Moment hierarchy for the transverse-field Ising ferromagnet on the J₁–J₂ body-centred cubic lattice, J = (−1, −0.2), h = 4

Spins 1/2 with Pauli matrices X, Y, Z sit on the infinite J₁–J₂ body-centred cubic lattice. Its 3D cell has one site (A), and A(1,0,0) is A shifted by (1,0,0) cells. Each cell's seven bonds form two symmetry classes:
class 1, J₁ = −1: A–A(1,0,0), A–A(0,1,0), A–A(0,0,1), A–A(1,1,1) (first neighbours, making a connected net)
class 2, J₂ = −0.2: A–A(1,1,0), A–A(1,0,1), A–A(0,1,1) (second neighbours, making separate nets)
H = Σ J ZᵢZⱼ − h Σ Xᵢ counts each bond once, with h = 4. Bound the ground-state energy per site, e.

Bounds and proved ranges are rounded outwards (lower ends down, upper ends up). Gaps and percentages come from the printed numbers.

Let z₁, z₂ be the means of ⟨ZZ⟩ over each class and x that of ⟨X⟩ over the sites. Then e = −4z₁ − 0.6 z₂ − 4x. Squares give a first bound. Products are symmetrized, so that anticommuting strings cancel, and a string outside H is bounded by ±1.
Call A site 0 and A(1,0,0), A(−1,0,0), A(0,1,0), A(0,−1,0), A(0,0,1), A(0,0,−1), A(1,1,1), A(−1,−1,−1), A(1,1,0), A(−1,−1,0), A(1,0,1), A(−1,0,−1), A(0,1,1), A(0,−1,−1) sites 1 to 14, with T₁ = Z₀Z₁+Z₀Z₂+Z₀Z₃+Z₀Z₄+Z₀Z₅+Z₀Z₆+Z₀Z₇+Z₀Z₈, T₂ = Z₀Z₉+Z₀Z₁₀+Z₀Z₁₁+Z₀Z₁₂+Z₀Z₁₃+Z₀Z₁₄ and T₃ = X₀. For V = −1.65 + 0.14 T₁ + 0.05 T₂ + T₃,
  0 ≤ V² = 2.7225 − 0.462 T₁ − 0.165 T₂ − 3.3 T₃ + 0.0196 T₁² + 0.014 T₁T₂ + 0.28 T₁T₃ + 0.0025 T₂² + 0.1 T₂T₃ + T₃².
On average T₁ = 8z₁, T₂ = 6z₂, T₃ = x, T₁² ≤ 40 + 24z₂, T₁T₂ ≤ 24 + 24z₁, T₁T₃ = 0, T₂² ≤ 36, T₂T₃ = 0 and T₃² = 1, so −3.36 z₁ − 0.5196 z₂ − 3.3 x ≥ −4.9325.
Multiplying by 25/21 gives e ≥ −5.87203 + R, with the remainder R = 0.01858 z₂ − 0.07143 x (rounded away from zero). Since z₂ ≥ −1 and x ≤ 1, R ≥ −0.09001. So e ≥ −5.9621.

Any state bounds e from above. These repeat a unit along the given cell vectors, perhaps with commuting or disjoint gates on top, so that interval arithmetic can evaluate them on the infinite lattice.
optimized unit | repeated by | e ≤
one unentangled spin | (1,0,0) (0,1,0) (0,0,1) | −5.4695
one spin with 7 commuting gates exp(−iθSᶻSᶻ), one a bond, in local axes | (1,0,0) (0,1,0) (0,0,1) | −5.4741
one 16-site cluster | (2,2,2) (2,−1,0) (1,2,−1) | −5.4718
one 16-site cluster joined by four 4-site gates | (2,2,2) (2,−1,0) (1,2,−1) | −5.4730

The matrix ⟨P†Q⟩ over any list of operators is positive semidefinite in every state. A ground state averaged over symmetries keeps its energy, so entries can be equated under translations and 48 point operations, and many vanish or coincide by spin symmetries and time reversal. Optimizing over the remaining entries, or moments, is a semidefinite program, whose dual certificate is verified in interval arithmetic. The list is centred on A, with 1 included, and reach is the sum of an operator's sites' distances from the centre, in bonds. For example, with A, A(1,0,0), A(1,1,0), A(−1,0,0) as sites 0 to 3, the matrix's real part includes
P \ Q | Z₀ | Z₁ | Z₂ | Z₃ | iY₀
Z₀ | 1 | z₁ | z₂ | z₁ | x
Z₁ | z₁ | 1 | z₁ | ⟨Z₁Z₃⟩ | 0
Z₂ | z₂ | z₁ | 1 | ⟨Z₂Z₃⟩ | 0
Z₃ | z₁ | ⟨Z₁Z₃⟩ | ⟨Z₂Z₃⟩ | 1 | 0
iY₀ | x | 0 | 0 | 0 | 1

rung | operators added (how many) | moments | e ≥ | relative gap to −5.4741 | uncertified z₁, z₂, x | seconds
1 | X, Y, Z to reach 1 (45); H's own bond strings to reach 1 (14) | 27 | −5.5367 | 1.1% | 0.80, 0.79, 0.47 | <0.1
2 | X, Y, Z to reach 2 (195); H's own bond strings to reach 2 (50) | 121 | −5.5035 | 0.54% | 0.80, 0.80, 0.45 | 0.2
3 | other Pauli strings on bonds to reach 1 (112) | 271 | −5.4826 | 0.16% | 0.81, 0.80, 0.45 | 0.7
4 | H's own bond strings to reach 3 (160); other Pauli strings on bonds to reach 2 (400) | 830 | −5.4779 | 0.069% | 0.81, 0.80, 0.44 | 5

Starting from rung 3's −5.4826, each group of operators is either dropped or extended by one shell, and the extensions' gains were used to choose rung 4:
operators | e ≥ if dropped | next reach (how many) | moments | e ≥ if extended
X, Y, Z | −5.4930 | 3 (525) | 567 | −5.4800
H's own bond strings | −5.4826 | 3 (160) | 437 | −5.4821
other Pauli strings on bonds | −5.5035 | 2 (400) | 636 | −5.4780
Dropping other Pauli strings on bonds costs most, 0.0209 or 246% of that rung's gap. Of the extensions that were run, that of other Pauli strings on bonds gains most, 0.0046 or 54% of that rung's gap.

Rung 4 raises the −5.9621 worked out above to −5.4779, with a separate certificate that isn't printed. So −5.4779 ≤ e ≤ −5.4741, which is 0.0046 to 0.0084 below the unentangled state's −5.4695. Quantum Monte Carlo on 1000 sites at temperature 1/10 gives an uncertified −5.4752 ± 0.0014. Minimizing and maximizing a mean under rung 3 and e ≤ −5.4741 bounds it too.
symmetry-averaged mean | rung 4, uncertified | best trial state | proved range
z₁ | 0.806 | 0.808 | 0.765 to 0.842
z₂ | 0.804 | 0.806 | 0.761 to 0.840
x | 0.443 | 0.439 | 0.401 to 0.490
ZZ on A–A(1,−1,0) (2 steps) | 0.803 | not run | 0.759 to 0.840
ZZ on A–A(2,1,0) (2 steps) | 0.803 | not run | 0.758 to 0.839
ZZ on A–A(2,−1,0) (3 steps) | 0.804 | not run | 0.758 to 0.840
ZZ on A–A(2,1,−1) (3 steps) | 0.803 | not run | not run

At other values of h, rung 3 and a state with commuting gates, its repeating unit and angles chosen afresh for each row, give these bounds, beside the rung's uncertified means:
h | e ≥ | e ≤ | relative gap | z₁ | z₂ | x | ZZ on A–A(1,−1,0)
1 | −4.6545 | −4.6543 | 0.0043% | 0.99 | 0.99 | 0.11 | 0.99
2 | −4.8188 | −4.8176 | 0.025% | 0.95 | 0.95 | 0.22 | 0.95
3 | −5.0943 | −5.0905 | 0.075% | 0.89 | 0.89 | 0.33 | 0.89
5 | −5.9855 | −5.9700 | 0.26% | 0.69 | 0.69 | 0.56 | 0.68
6 | −6.6051 | −6.5805 | 0.37% | 0.55 | 0.54 | 0.68 | 0.54
8 | −8.1976 | −8.1614 | 0.44% | 0.20 | 0.17 | 0.91 | 0.16